Two bosons in a one-dimensional trap with a point barrier

Two identical bosons A of mass 1 move on a continuous line, each in a harmonic trap with ħ = ω = 1, at whose centre sits a fixed point barrier B. Pairs repel by gδ(x − x′), with g(AA) = 2 and g(AB) = 0.5. E is the lowest level of odd parity.

Bounds are rounded outwards (lower ones down, upper ones up). Gaps come from the printed numbers.

In mass-scaled coordinates this is a plane oscillator, where a pair of reduced mass μ makes a δ line of strength γ = g√μ: 2√(1/2) = 1.4142 for AA and 0.5√1 = 0.50000 for AB. Each ordering fills a wedge of angle φ, with cos²φ = (1/2) × 1/1² = 1/2 (45.00°) for AAB and φ = 90° for ABA. Free levels are 2, 4, 4, 6, 6, 6, 8, 8, …, and hard cores on all three pairs give 1 + 180°/45.00° in AAB, so 2 ≤ E ≤ 5.

In the free state with (1, 0) quanta along and across AA, √π V = 1.4142 + 2 × 0.50000 × 1/2 ≈ 1.914, so first order estimates 2 + 1.914/√π = 3.080.

Weinstein weakens each line by letting it act on only n Hermite modes. With G their free resolvent, each negative eigenvalue of 1/γ + G(ε) is a level lifted above ε. Take ε = 2.77 and the mode x exp(−x²/2), which leaves 1.27 for the motion across. On one line G = Γ(−0.385)/2Γ(0.115) = −0.2300. Between lines whose directions differ by θ, √π G = Σⱼ C(2j, j) 4⁻ʲ cos²ʲ⁻¹θ (cos²θ − 2j sin²θ)/(2j + 2 − ε):
AA and AB, θ = 45.00°: √(1/2) × [−1/0.77 − (1/4)/1.23 − (9/32)/3.23 − (25/128)/5.23 − (245/2048)/7.23 + …], so the whole series gives G = −0.6610
AB and the other AB, θ = 180° − 90.00°: G = 0 at a right angle.
On AA and the normalized sum of the AB modes (whose coupling to AA gains √2), 1/γ + G = [[0.7071 − 0.2300, −0.9348], [−0.9348, 2.0000 − 0.2300 + 0]], with eigenvalues −0.013 and 2.26. Of one free level under 2.77, none can stay, so E ≥ 2.77. At 2.82, [[0.533, −0.896], [−0.896, 1.826]] lifts zero of one, too few.

Rayleigh–Ritz with polynomials in each wedge's polar coordinates gives upper bounds. Gaps are relative to the shift from 2, about 0.794.
n | trial functions | lower | upper | gap | time
1 | 4 | 2.77 | 2.91 | 18% | 60 ms
2 | 12 | 2.7923 | 2.7943 | 0.25% | 70 ms
4 | 40 | 2.79363 | 2.79381 | 0.023% | 90 ms
8 | 84 | 2.793784 | 2.793809 | 0.0031% | 0.12 s
16 | 180 | 2.7938048 | 2.7938086 | 0.00048% | 0.26 s
32 | 288 | 2.79380794 | 2.79380857 | 7.9×10⁻⁵% | 0.61 s
So 2.79380794 ≤ E ≤ 2.79380857. Eight modes give 2.233 without AA (whose trial ⟨V⟩ is 0.325) and 2.487 without AB (whose trial ⟨V⟩ is 0.258).

The same methods enclose the other low levels of this symmetry.
level | free | bounds (lower at n = 8) | all cores hard
second | 4 | [4.452874, 4.452877] | 1 + 360°/90.00° ≈ 5.000 in ABA
third | 4 | [4.715059, 4.715135] | 3 + 180°/45.00° ≈ 7.000 in AAB
fourth | 6 | [6.382593, 6.382598] | 3 + 360°/90.00° ≈ 7.000 in ABA
fifth | 6 | [6.560027, 6.560039] | 5 + 180°/45.00° ≈ 9.000 in AAB
sixth | 6 | [6.66233, 6.66250] | 1 + 360°/45.00° ≈ 9.000 in AAB

Scaling all couplings:
g(AA), g(AB) | lower at n = 16 | upper
0.2, 0.05 | 2.1042993 | 2.1042994
1, 0.25 | 2.4578568 | 2.4578577
4, 1 | 3.2570174 | 3.2570267
20, 5 | 4.3897622 | 4.3897670